A particle in a convex quadrilateral

The vertices are A(0, 0), B(5, 0), C(7, 2) and D(0, 1). Bound the lowest eigenvalue λ of the continuum −∇² with hard walls.

Bounds are rounded outwards (lower ones down, upper ones up), and mean energies are rounded up. Gaps and errors come from the printed bounds.

Each side has a linear function d that vanishes on it, and a point's distance from it is d/|∇d|.

side | function | length | value at (4, 3/4) | length/distance
AB | d₁ = y | 5 | 3/4 | 20/3
BC | d₂ = y + 5 − x | 2√2 | 7/4 | 16/7
CD | d₃ = x + 7 − 7y | 5√2 | 23/4 | 200/23
DA | d₄ = x | 1 | 4 | 1/4

The area is S = 8.5, the perimeter P = 15.8995, and the last column adds up to Q = 17.898. As 6d₁ + d₂ + d₃ = 12, the inradius is R ≤ 12/(6 + √2 + 5√2) ≤ 0.8285. With j = 2.4048255… the first zero of J₀, the classical inequalities for convex regions give:

name | inequality | bound
Hersch | λ ≥ (π/2R)² | 3.594
Makai | λ ≥ (πP/4S)² | 2.158
Faber–Krahn | λ ≥ πj²/S | 2.137
Pólya–Szegő | λ ≤ j²Q/2S | 6.089
Pólya | λ ≤ (πP/2S)² | 8.634

Next, |∇ψ|² = (∂yψ)² + (∂xψ)². The longest chords in these directions are (12/7)×(0, 1) (between B and (5, 12/7)) and 6×(1, 0) (between D and (6, 1)). On a chord t×v, the squared derivative along v costs at least π²/t², so λ ≥ π²(49/144 + 1/36) ≥ 3.632.

Barta's bound is the infimum of −∇²φ/φ for a positive φ. With φ = d₁^0.8 d₂^0.3 d₃^0.9 d₄^0.3 that ratio is

0.16/d₁² + 0.42/d₂² + 4.5/d₃² + 0.21/d₄² − 0.48/(d₁d₂) + 10.08/(d₁d₃) + 4.32/(d₂d₃) + 0.18/(d₂d₄) − 0.54/(d₃d₄).

Exact Bernstein coefficients on 24 triangles show it to be at least 2.87. At (4.5, 0.8), where d = (0.8, 1.3, 5.9, 4.5), it is 2.886. This bound is below Hersch's.

Crouzeix–Raviart elements prove λ₂ ≥ 6.42, so Temple's bound is mean − variance/(6.42 − mean). The trial states are d₁d₂d₃d₄ times a polynomial. The mean energy and variance below belong to the polynomial that is best for Temple, and Rayleigh's upper bound has its own.

degree | terms | mean | variance | Temple | Rayleigh | gap/Rayleigh | time
0 | 1 | 5.643 | 19.5 | no bound | 5.643 | – | 4 ms
1 | 3 | 5.2813 | 4.2673 | 1.533 | 5.202 | 71% | 5 ms
2 | 6 | 5.034 | 2.59 | 3.165 | 4.918 | 36% | 7 ms
4 | 15 | 5.210 | 0.972 | 4.406 | 4.822 | 8.6% | 10 ms
6 | 28 | 5.410 | 0.766 | 4.651 | 4.805 | 3.2% | 20 ms
8 | 45 | 5.468 | 0.725 | 4.706 | 4.8014 | 2.0% | 30 ms

Lehmann–Goerisch with 466 quintic finite-element functions gives 4.800007 ≤ λ ≤ 4.800034. Measured from the latter, Temple's error at degree 8 is about 69 times Rayleigh's. At B, with 135.0°, ψ grows as r^1.33, but these polynomials as r².